Which excitation classes a density-matrix bound needs: chlorine peroxide (ClOOCl), (6e, 6o)

The model geometry is C2, with these bond lengths in Å: Cl1–O1, Cl2–O2 1.78; O1–O2 1.31. Angle: Cl1–O1–O2 112°. Dihedral: Cl1–O1–O2–Cl2 −83°. H is the Coulomb Hamiltonian of 6 electrons in the 6 natural orbitals of a ¹A CASSCF/def2-SVP solution, with 22 inner orbitals (11 a, 11 b) kept full. This finite model is defined by its integrals in double precision, and its lower bounds say nothing about the continuum.

Orbitals (C2 labels; main atomic weights):
1 (a): σ(O1–O2); O 2p 97%
2 (a): σ(Cl–O); O 2p 57%, Cl 3p 41%
3 (b): σ(Cl–O); O 2p 54%, Cl 3p 44%
4 (b): σ*(Cl–O); Cl 3p 50%, O 2p 39%
5 (a): σ*(Cl–O); Cl 3p 51%, O 2p 37%
6 (b): σ*(O1–O2); O 2p 81%, O 2s 12%

The determinant Φ with occupations |222000⟩ lies at −1068.0298 hartree. E is H's lowest singlet eigenvalue, in millihartree (mEh) from there, and −E will be called the correlation energy. If operators are sorted by whether each index is filled or empty in Φ, which classes tighten the lower bound?

Energy bounds are rounded outwards (lower ones down, upper ones up). The gaps and percentages that follow come from the printed numbers.

⟨H⟩ is linear in the one- and two-electron density matrices (the moments), so its minimum under conditions that every state obeys is a lower bound, here certified in interval arithmetic. The minimizing moments are called the optimum. With annihilators a, occupations n = a†a and their total N, ⟨B†B⟩ ≥ 0 for any linear combination B of monomials aa (D), a†a† (Q) or a†a (G). For aaa (T1) or a†aa (T2), the three-electron terms cancel in ⟨B†B + BB†⟩ ≥ 0. The moments are spin-invariant, and obey the sum rules ⟨X(N − 6)⟩ = ⟨XS_z⟩ = 0 for X = 1 or a†a.

Full CI (92 ¹A functions) gives a state Ψ with the leading weights |222000⟩ 0.903, |211110⟩ 0.034, |022002⟩ 0.013, |220200⟩ 0.011, |202020⟩ 0.0098, |220020⟩ 0.0071 and occupations 1.958, 1.922, 1.920, 0.082, 0.078, 0.041. Ψ proves E ≤ −130.194 and is numerically exact, so a lower bound's gap to that is its own slack. DQG gives E ≥ −136.63 in 0.1 s, a gap of 6.436 mEh, or 4.9% of the correlation energy.

Write o for an annihilator on the filled orbitals 1, 2 and 3, and v for one on the empty 4, 5 and 6. The column Φ has ⟨B†B⟩, or ⟨B†B + BB†⟩, in Φ for a monomial B on distinct spin orbitals. Moments are uncertified. Barring one class of monomials from the B of DQG gives:
class | monomials | Φ | E ≥ without it | factor on the gap
oo (D) | C(6,2) = 15 | 1 | −139.45 | ×1.44
ov (D) | 6×6 = 36 | 0 | −137.27 | ×1.10
vv (D) | C(6,2) = 15 | 0 | −139.46 | ×1.44
o†o† (Q) | C(6,2) = 15 | 0 | −138.15 | ×1.24
o†v† (Q) | 6×6 = 36 | 0 | −136.97 | ×1.05
v†v† (Q) | C(6,2) = 15 | 1 | −138.15 | ×1.24
o†o (G) | 6×6 = 36 | 0 | −322.8 | ×29.9
o†v (G) | 6×6 = 36 | 0 | −467 | ×52.3
v†o (G) | 6×6 = 36 | 1 | −454 | ×50.3
v†v (G) | 6×6 = 36 | 0 | −343 | ×33.1

Without vv, the optimum violates D, for example on orbitals 2 [σ(Cl–O)], 5 [σ*(Cl–O)] and 6 [σ*(O1–O2)]. Take B₁ = a₂↓a₂↑, B₂ = a₆↓a₆↑ and B₃ = a₅↓a₅↑.
rounded mean of | Ψ | optimum
B₁†B₁ = n₂↑n₂↓ | 0.941 | 0.938
B₂†B₂ = n₆↑n₆↓ | 0.014 | 0.016
B₃†B₃ = n₅↑n₅↓ | 0.019 | 0.012
B₁†B₂ = a†₂↑a†₂↓a₆↓a₆↑ | −0.008 | −0.049
B₁†B₃ = a†₂↑a†₂↓a₅↓a₅↑ | −0.100 | −0.112
B₂†B₃ = a†₆↑a†₆↓a₅↓a₅↑ | 0.002 | −0.013
For B = B₁ + 3B₂ + 4B₃, the last column gives ⟨B†B⟩ = 0.938 + 9×0.016 + 16×0.012 − 6×0.049 − 8×0.112 − 24×0.013 = −0.228, against 0.571 in Ψ.

Without o†o†, the optimum violates Q, for example on orbitals 1 [σ(O1–O2)], 3 [σ(Cl–O)] and 4 [σ*(Cl–O)]. Take B₁ = a†₄↑a†₄↓, B₂ = a†₁↑a†₁↓ and B₃ = a†₃↑a†₃↓.
rounded mean of | Ψ | optimum
B₁†B₁ = (1−n₄↑)(1−n₄↓) = 1 − n₄↑ − n₄↓ + n₄↑n₄↓ | 0.938 | 0.937
B₂†B₂ = (1−n₁↑)(1−n₁↓) = 1 − n₁↑ − n₁↓ + n₁↑n₁↓ | 0.016 | 0.019
B₃†B₃ = (1−n₃↑)(1−n₃↓) = 1 − n₃↑ − n₃↓ + n₃↑n₃↓ | 0.020 | 0.010
B₁†B₂ = a₄↓a₄↑a†₁↑a†₁↓ = a†₁↑a†₁↓a₄↓a₄↑ | −0.015 | −0.044
B₁†B₃ = a₄↓a₄↑a†₃↑a†₃↓ = a†₃↑a†₃↓a₄↓a₄↑ | −0.103 | −0.110
B₂†B₃ = a₁↓a₁↑a†₃↑a†₃↓ = a†₃↑a†₃↓a₁↓a₁↑ | 0.002 | −0.010
For B = B₁ + 3B₂ + 5B₃, the last column gives ⟨B†B⟩ = 0.937 + 9×0.019 + 25×0.010 − 6×0.044 − 10×0.110 − 30×0.010 = −0.306, against 0.522 in Ψ.

Without o†v, the optimum violates G, for example on orbitals 2, 3 [σ(Cl–O)] and 4, 5 [σ*(Cl–O)]. Take B₁ = a†₅↓a₂↓, B₂ = a†₂↑a₅↑ and B₃ = a†₃↑a₄↑.
rounded mean of | Ψ | optimum
B₁†B₁ = n₂↓(1−n₅↓) = n₂↓ − n₂↓n₅↓ | 0.944 | 0.859
B₂†B₂ = (1−n₂↑)n₅↑ = n₅↑ − n₂↑n₅↑ | 0.022 | 0.130
B₃†B₃ = (1−n₃↑)n₄↑ = n₄↑ − n₃↑n₄↑ | 0.023 | 0.129
B₁†B₂ = a†₂↓a₅↓a†₂↑a₅↑ = a†₂↑a†₂↓a₅↓a₅↑ | −0.100 | −0.337
B₁†B₃ = a†₂↓a₅↓a†₃↑a₄↑ = −a†₂↓a†₃↑a₅↓a₄↑ | 0.101 | 0.324
B₂†B₃ = a†₅↑a₂↑a†₃↑a₄↑ = −a†₃↑a†₅↑a₄↑a₂↑ | −0.021 | 0.005
For B = B₁ + B₂ − B₃, the last column gives ⟨B†B⟩ = 0.859 + 0.130 + 0.129 − 2×0.337 − 2×0.324 − 2×0.005 = −0.214, against 0.629 in Ψ.

Now add one three-index class to DQG. An eigenvalue is the least value of a condition's mean square over B with coefficients of norm 1, here at the DQG optimum (– if above −10⁻⁵).
class | monomials | Φ | eigenvalue | E ≥ | gap closed
ooo (T1) | C(6,3) = 20 | 1 | – | −136.63 | 0%
oov (T1) | C(6,2)×6 = 90 | 0 | −0.0045 | −133.47 | 49%
ovv (T1) | 6×C(6,2) = 90 | 0 | −0.0055 | −133.54 | 48%
vvv (T1) | C(6,3) = 20 | 1 | – | −136.63 | 0%
o†oo (T2) | 6×C(6,2) = 90 | 0 | −0.00030 | −136.63 | 0%
o†ov (T2) | 6×6×6 = 216 | 0 | −0.0074 | −133.51 | 48%
o†vv (T2) | 6×C(6,2) = 90 | 1 | – | −136.63 | 0%
v†oo (T2) | 6×C(6,2) = 90 | 1 | – | −136.63 | 0%
v†ov (T2) | 6×6×6 = 216 | 0 | −0.0072 | −133.58 | 47%
v†vv (T2) | 6×C(6,2) = 90 | 0 | – | −136.63 | 0%

Within oov, the DQG optimum violates T1, for example on orbitals 1 [σ(O1–O2)], 2, 3 [σ(Cl–O)] and 4 [σ*(Cl–O)]. Take B₁ = a₄↑a₃↑a₁↑ and B₂ = a₄↑a₃↑a₂↑ (braces are anticommutators).
rounded mean of | Ψ | DQG
{B₁†, B₁} = n₁↑n₃↑n₄↑ + (1−n₁↑)(1−n₃↑)(1−n₄↑) = 1 − n₁↑ − n₃↑ − n₄↑ + n₁↑n₃↑ + n₁↑n₄↑ + n₃↑n₄↑ | 0.0160 | 0.0143
{B₂†, B₂} = n₂↑n₃↑n₄↑ + (1−n₂↑)(1−n₃↑)(1−n₄↑) | 0.0017 | 0.0005
{B₁†, B₂} = [n₃↑n₄↑ − (1−n₃↑)(1−n₄↑)]a†₁↑a₂↑ = −(1 − n₃↑ − n₄↑)a†₁↑a₂↑ | −0.0028 | −0.0055
In the last column the cross term's size exceeds the Cauchy–Schwarz limit √(0.0143×0.0005) = 0.0027. For B = B₁ + 2B₂, ⟨B†B + BB†⟩ = 0.0143 + 4×0.0005 − 4×0.0055 = −0.0057, against 0.0116 in Ψ. Alone, this 2×2 block gives E ≥ −136.61, closing 0.3% of the gap.

Two classes in the same B also bring their cross terms. The best six of the 21 pairs within T1 or T2:
pair | their separate shares | E ≥ | gap closed
o†vv with v†ov | 0% and 47% | −132.68 | 61%
oov with ovv | 49% and 48% | −132.81 | 59%
o†ov with v†ov | 48% and 47% | −132.84 | 59%
o†ov with v†vv | 48% and 0% | −132.85 | 59%
o†ov with v†oo | 48% and 0% | −132.87 | 58%
o†oo with v†ov | 0% and 47% | −132.93 | 57%

Across o†vv and v†ov, the DQG optimum violates T2, for example on orbitals 1 [σ(O1–O2)], 3 [σ(Cl–O)], 5 [σ*(Cl–O)] and 6 [σ*(O1–O2)]. Take B₁ = a†₃↓a₆↓a₆↑, B₂ = a†₆↓a₆↑a₃↓ and B₃ = a†₅↑a₆↑a₁↑, with {B₁†, B₂} = 0.
rounded mean of | Ψ | DQG
{B₁†, B₁} = (1−n₃↓)n₆↑n₆↓ + n₃↓(1−n₆↑)(1−n₆↓) = n₃↓ − n₃↓n₆↑ − n₃↓n₆↓ + n₆↑n₆↓ | 0.9383 | 0.9392
{B₂†, B₂} = n₃↓n₆↑(1−n₆↓) + (1−n₃↓)(1−n₆↑)n₆↓ | 0.0053 | 0.0044
{B₃†, B₃} = n₁↑(1−n₅↑)n₆↑ + (1−n₁↑)n₅↑(1−n₆↑) | 0.0018 | 0.0016
{B₁†, B₃} = −[n₆↑ + (1−n₆↑)]a†₅↑a†₆↓a₃↓a₁↑ = −a†₅↑a†₆↓a₃↓a₁↑ | −0.0163 | −0.0339
{B₂†, B₃} = −[n₆↑ + (1−n₆↑)]a†₃↓a†₅↑a₆↓a₁↑ = −a†₃↓a†₅↑a₆↓a₁↑ | 0.0002 | 0.0025
For B = B₁ − 9B₂ + 18B₃, the last column gives ⟨B†B + BB†⟩ = 0.9392 + 81×0.0044 + 324×0.0016 − 36×0.0339 − 324×0.0025 = −0.2164, against 1.2992 in Ψ. Alone, this 3×3 block gains next to nothing.

Across oov and ovv, the DQG optimum violates T1, for example on orbitals 1 [σ(O1–O2)], 2, 3 [σ(Cl–O)], 4, 5 [σ*(Cl–O)] and 6 [σ*(O1–O2)]. Take B₁ = a₅↑a₂↑a₁↓, B₂ = a₄↑a₃↑a₁↓ and B₃ = a₆↑a₄↑a₁↓.
rounded mean of | Ψ | DQG
{B₁†, B₁} = n₁↓n₂↑n₅↑ + (1−n₁↓)(1−n₂↑)(1−n₅↑) = 1 − n₁↓ − n₂↑ − n₅↑ + n₁↓n₂↑ + n₁↓n₅↑ + n₂↑n₅↑ | 0.01718 | 0.01797
{B₂†, B₂} = n₁↓n₃↑n₄↑ + (1−n₁↓)(1−n₃↑)(1−n₄↑) | 0.01659 | 0.01362
{B₃†, B₃} = n₁↓n₄↑n₆↑ + (1−n₁↓)(1−n₄↑)(1−n₆↑) | 0.00312 | 0.00081
{B₁†, B₂} = [n₁↓ + (1−n₁↓)]a†₂↑a†₅↑a₄↑a₃↑ = a†₂↑a†₅↑a₄↑a₃↑ | 0.01618 | 0.01563
{B₁†, B₃} = [n₁↓ + (1−n₁↓)]a†₂↑a†₅↑a₆↑a₄↑ = a†₂↑a†₅↑a₆↑a₄↑ | 0.00005 | 0.00002
{B₂†, B₃} = −[n₁↓n₄↑ − (1−n₁↓)(1−n₄↑)]a†₃↑a₆↑ = (1 − n₁↓ − n₄↑)a†₃↑a₆↑ | −0.00012 | −0.00065
For B = 4B₁ − 5B₂ − 3B₃, the last column gives ⟨B†B + BB†⟩ = 16×0.01797 + 25×0.01362 + 9×0.00081 − 40×0.01563 − 24×0.00002 − 30×0.00065 = −0.00987, against 0.06571 in Ψ. Alone, this 3×3 block gains next to nothing.

From the best pair, classes are added according to the eigenvalue that they expose at the last optimum.
added | eigenvalue | spin-adapted operators | E ≥ | gap over −E | DQG gap closed | seconds
o†vv, v†ov | −0.0079 | 117 | −132.68 | 1.9% | 61% | 0.2
o†ov | −0.0016 | 198 | −132.155 | 1.5% | 70% | 0.4
v†oo | −0.00073 | 234 | −131.961 | 1.4% | 73% | 0.5
o†oo | −0.00080 | 270 | −131.033 | 0.64% | 87% | 0.7
v†vv | −0.00024 | 306 | −130.717 | 0.40% | 92% | 0.7
ooo, oov, ovv, vvv | not calculated | 396 | −130.712 | 0.40% | 92% | 0.9

With 30% of the operators, o†vv and v†ov bring 67% of what all of T1 and T2 bring.